Second-order bounds on the electron repulsion of difluorine

Difluorine, F₂, has a bond of 1.40 Å along z. Ĥ is the Coulomb Hamiltonian of 12 electrons (6 more are frozen) in 9 orbitals: 2σu² 1πu⁴ 3σg² 1πg⁴ of Hartree–Fock (RHF) in cc-pVTZ, and the span of their 3 most occupied MP2 natural virtuals. Its rounded integrals define a finite-basis problem, not the continuum one. Energies are in Eh, with totals counted from E(RHF) = −198.754 Eh. The Fock levels are 2σu −1.494, 1πu −0.812, 3σg −0.754, 1πg −0.662, 3σu 0.217 and 2πu 1.383. Percentages are uncertified weights of vectors in excitations i → a of the RHF determinant (only the largest are listed).

ψ is the lowest of 362 ¹Ag states (in D₂h), and A is the electron repulsion, Σ1/r_ij over pairs of the 12 active electrons (in Eh). Operators are projected on these states. Enclose ⟨A⟩ in ψ with a width quadratic in the error of the trial states φ: Ritz vectors in the Hartree–Fock determinant's Krylov spaces. A sharp floor under the second level may be used. Bounds are rounded outwards. Widths are taken from the printed bounds; other table entries, intermediate steps and diagnostics use unrounded values.

As exceptions, shares of the width and ratios quoted in the text come from the printed numbers. The bound s on the sine of φ's angle to ψ is rounded up.

On the ¹Ag states, verified factorizations give A₋ = 32.5 ≤ A ≤ A₊ = 44.2. The second ¹Ag level (79% 1πg² → 3σu²), rounded down, is β = 0.402. A verified Cholesky factorization of Ĥ − β plus a rank-one term proves that only ψ lies below it (this step needs the whole matrix, and is not timed below). Let E and a be the means in φ, r = (Ĥ − E)φ, σ = ‖r‖ and f = (A − a)φ. By Temple and Eckart, the sine of φ's angle to ψ is at most s = σ/√(σ² + (β − E)²).

For x ⊥ φ, subtracting [Ĥ, |x⟩⟨φ| − |φ⟩⟨x|] from A leaves ⟨A⟩ unchanged since ψ is an eigenstate (the hypervirial theorem). In φ, the mean becomes a′ = a − 2⟨r, x⟩ and the spread ρ = ‖f − Kx‖, where K is Ĥ − E projected off φ. Splitting ψ along and across φ then puts ⟨A⟩ between a′ ∓ 2sρ + s²(A∓ − a′ ∓ 2σ‖x‖), and solving Kx ≈ f removes the term linear in s.

Krylov 8 has E = −0.1213 and σ = 0.008597, so s = 0.008597/√(0.008597² + 0.5233²) ≈ 0.0165. It has a = 37.64107, ‖f‖ = 2.187 and ⟨r, f⟩ = −0.00798. On f, K has mean 1.8763 and root mean square 1.8960, so the best multiple is x = (1.8763/1.8960²) f = 0.522 f, with ρ = 2.187×√(1 − (1.8763/1.8960)²) ≈ 0.315. With x minimizing ρ among m vectors f, Kf, …:
m | ms | ρ | ‖x‖ | a′ | 2sρ | lower | upper
0 | – | 2.19 | 0 | 37.64107 | 0.0719 | 37.56 | 37.72
1 | 2 | 0.315 | 1.14 | 37.64940 | 0.0103 | 37.637 | 37.662
2 | 10 | 0.133 | 1.18 | 37.64961 | 0.00438 | 37.643 | 37.656
4 | 18 | 0.0480 | 1.20 | 37.64974 | 0.00158 | 37.6467 | 37.6531
8 | 26 | 0.00482 | 1.20 | 37.64976 | 0.000158 | 37.6482 | 37.6517
16 | 35 | 0.000108 | 1.20 | 37.64973 | 3.55×10⁻⁶ | 37.6483 | 37.6516

At m = 8 the bounds are 37.64976 − 0.000158 − 0.000270×(5.15 + 0.021) and 37.64976 + 0.000158 + 0.000270×(6.55 + 0.021). The two terms in ρ are then 9.0% of the width, against 90% at m = 0. The last x is 82% 1πu → 2πu and 8.9% 2σu → 3σu, and its largest contributions to a′ − a are 0.0069 (1πu → 2πu) and 0.0013 (2σu → 3σu).

Diagonalization gives 37.6497765, from which these errors are counted. Each row uses the first m within 15% of its best width, and the last column divides its width by 0.216, the distance from RHF's 37.866 to the uncertified true 37.650 (A₋ or A₊ marks a bound no better than that):
φ | dimension | σ | s | error of a | of the last a′ | width at m = 0 | m used | lower | upper | relative width
RHF | 1 | 0.564 | 0.815 | 0.22 | −0.12 | 12 | 2 | A₋ | 44 | 53
Krylov 2 | 2 | 0.248 | 0.446 | 0.062 | −0.022 | 6.3 | 2 | 36.3 | 39.2 | 13
Krylov 4 | 4 | 0.112 | 0.211 | −0.023 | −0.0019 | 2.5 | 4 | 37.37 | 37.98 | 2.8
Krylov 6 | 6 | 0.0377 | 0.0720 | −0.027 | −6.8×10⁻⁵ | 0.70 | 8 | 37.621 | 37.686 | 0.30
Krylov 8 | 8 | 0.00860 | 0.0165 | −0.0087 | −4.5×10⁻⁵ | 0.16 | 8 | 37.6482 | 37.6517 | 0.016
Krylov 12 | 12 | 0.00223 | 0.00427 | 0.0018 | −2.1×10⁻⁶ | 0.039 | 16 | 37.64967 | 37.64990 | 0.0011
Krylov 16 | 16 | 0.000325 | 0.000621 | −0.00012 | <10⁻⁸ | 0.0055 | 16 | 37.6497743 | 37.6497792 | 2.3×10⁻⁵

From Krylov 2 to Krylov 16, s falls 720-fold, the plain width 1100-fold and the corrected one 590000-fold. The RHF value, 37.86632956, is first excluded by Krylov 6, and Krylov 16 proves that correlation in this space lowers ⟨A⟩ by 0.2165503 to 0.2165553 Eh.

Changing F–F from 1.40 Å, with new orbitals, Krylov 16 gives:
F–F | RHF | range | s | m | ρ | a′ | lower | upper
1.20 Å | 39.45 | [34.4, 46.4] | 5.8×10⁻⁵ | 16 | 1.4×10⁻⁵ | 39.2622767 | 39.2622767 | 39.2622768
1.60 Å | 36.48 | [30.9, 42.4] | 0.0051 | 16 | 0.00055 | 36.26221 | 36.26206 | 36.26238
1.90 Å | 34.78 | [29, 40.2] | 0.036 | 8 | 0.011 | 34.581 | 34.572 | 34.589
2.20 Å | 33.47 | [27.6, 38.6] | 0.070 | 8 | 0.012 | 33.298 | 33.268 | 33.326

So ⟨A⟩ falls at each step from 1.20 Å to 2.20 Å.